Lehmann's bounds on two ¹Σ⁺ levels of FN¹⁴⁺ at R = 0.4 bohr

Two electrons move in the continuum around fixed nuclei: F and N are a distance R apart, where R = 0.4. In atomic units Ĥ = h₁ + h₂ + 1/r₁₂, with h = −∇²/2 − 9/r_F − 7/r_N. Energies omit the nuclear repulsion, 63/0.4 = 157.5. The point group is C∞v, of whose rotations about the z axis only multiples of 45° are used to sort the states. In the sector ¹Σ⁺ (totally symmetric), the levels are E₀ ≤ E₁ ≤ …, with each multiplet counted once. Enclose the lowest few together.

Energy bounds are rounded outwards (lower ones and ρ down, upper ones up), and certified gaps are rounded up. The height above E₀ and its percentage come from the printed bounds.

The states of h below −9.9 are counted by the eigenvalues above 1 of its Birman–Schwinger kernel. Expanding that in 1300 Sturmians, with a bound on the rest, shows that eigenvalue number 15 is at most 0.964, so there are only 14: 6×σ + 3×π + δ. Gaussian orbitals |i⟩ approximate those, and 3×σ + 2×π more allow for correlation. Bounds on their residuals prove h ≥ Σ eᵢ|i⟩⟨i| − 9.9(1 − P), where P projects on all 21. These are the main ones used below, with their radius about the centre of charge, their mean inverse distance from each kind of centre (which shows where they sit) and their e:

orbital | √⟨r²⟩ | ⟨1/r_F⟩ | ⟨1/r_N⟩ | e
1σ | 0.241 | 8.23 | 3.23 | −59.372
2σ | 0.311 | 3.76 | 6.85 | −43.059
3σ | 0.634 | 2.45 | 1.76 | −20.337
4σ | 0.57 | 2.43 | 2.50 | −16.803
5σ | 0.78 | 1.70 | 2.09 | −15.905
6σ | 1.2 | 1.24 | 1.02 | −10.361

Without repulsion a configuration has its bare energy, the sum of its e. A state with an electron outside P is only known to lie above −59.372 − 9.9 = −69.272, a ceiling on every bound from these orbitals. Bazley's projection restores part of the repulsion: by Cauchy–Schwarz, 1/r₁₂ is at least the operator that is (Q r₁₂ Q)⁻¹ on a set Q of configurations and 0 elsewhere, so that replacement lowers every level.

Alone in Q, a configuration is lifted by 1/⟨r₁₂⟩, which is less than its true ⟨1/r₁₂⟩, while the others stay at their bare energies. The lowest few are:

sector | configuration | bare | ⟨r₁₂⟩ | bare + 1/⟨r₁₂⟩ | ⟨1/r₁₂⟩
¹Σ⁺ | (1σ)² | −59.372 − 59.372 = −118.744 | 0.2699 | −115.04 | 5.11
¹Σ⁺ | 1σ 2σ | −59.372 − 43.059 = −102.431 | 0.3477 | −99.55 | 4.06
¹Σ⁺ | (2σ)² | −43.059 − 43.059 = −86.118 | 0.3435 | −83.21 | 4.21
¹Σ⁺ | 1σ 3σ | −59.372 − 20.337 = −79.709 | 0.5937 | −78.02 | 2.33
¹Σ⁺ | 1σ 4σ | −59.372 − 16.803 = −76.175 | 0.5662 | −74.41 | 2.43
¹Σ⁺ | 1σ 5σ | −59.372 − 15.905 = −75.277 | 0.7862 | −74.01 | 1.67
¹Σ⁺ | 1σ 6σ | −59.372 − 10.361 = −69.733 | 1.148 | −68.86 | 1.20

That projection supplies a ρ ≤ Eₙ. Take the lowest n Ritz functions ψ of K correlated Gaussians, with upper bounds λ and residuals r = (Ĥ − λ)ψ. If their matrix of (Ĥ − x)(Ĥ − ρ) has k negative eigenvalues, then at least k levels lie between x and ρ, so Eₙ₋ₖ > x. That is Lehmann's bound. Even with half its kinetic energy, h is certified to stay above −104. So with T the electrons' kinetic energy and any s > 0, Ĥ + c ≥ (T + s)/2 for c = 208 + s/2. Dividing the product by Ĥ + c gives a weighted bound, in which (ρ + c)μ takes the place of ‖r‖² when x is near λ, for a certified μ ≥ 2⟨r|(T + s)⁻¹|r⟩. For comparison, "one by one" estimates the gap from applying that to single functions from the top down, each taking as its ρ the better of the result for the level above and Bazley's bound on it.

¹Σ⁺ has 9·10/2 (σ⊗σ) + 5·6/2 (π⊗π) + 1·2/2 (δ⊗δ) = 61 configurations. With Q made from the lowest orbitals:

orbitals | size of Q | E₀ ≥ | E₁ ≥ | E₂ ≥
1 | 1 | −115.039 | −102.431 | −86.118
2 | 3 | −114.820 | −99.314 | −83.014
4 | 4 | −114.798 | −99.312 | −83.008
5 | 7 | −114.714 | −99.297 | −83.007
7 | 16 | −114.681 | −99.179 | −82.861
14 | 28 | −114.648 | −99.166 | −82.850
16 | 43 | −114.563 | −98.918 | −82.505
21 | 61 | −114.257 | −98.769 | −82.410

Take n = 2, ρ = −82.41, s = 50 and c = 233. In brackets is each Ritz value's gap to its weighted lower bound, with both rounded outwards:

K | λ₀ | λ₁ | seconds
8 | −113.083 (7.537) | −97.266 (18.137) | 0.5
16 | −113.682 (1.521) | −98.141 (4.943) | 1.1
32 | −113.795 (0.261) | −98.362 (0.773) | 2.2
64 | −113.815 (0.030) | −98.394 (0.082) | 4.7
128 | −113.8174 (0.0023) | −98.3975 (0.0068) | 13
256 | −113.81760 (0.00021) | −98.39779 (0.00064) | 44

At K = 256, the certified gaps compare with the estimates from the matrix's diagonal alone:

level | ‖r‖²/(ρ − λ) | unweighted gap | μ(ρ + c)/(ρ − λ) | weighted gap | one by one
E₀ | 39.2/31.40760 ≈ 1.2 | 1.3 | 4.05×10⁻⁵·150.59/31.40760 ≈ 0.00019 | 0.00021 | 0.00035
E₁ | 37.7/15.98779 ≈ 2.4 | 2.4 | 6.66×10⁻⁵·150.59/15.98779 ≈ 0.00063 | 0.00064 | 0.00063

level | leading configurations (uncertified) | best enclosure | height above E₀
E₀ | (1σ)² 99% | [−113.81781, −113.81760] | —
E₁ | 1σ 2σ 99% | [−98.39843, −98.39779] | [15.41917, 15.42002] (±0.0028%)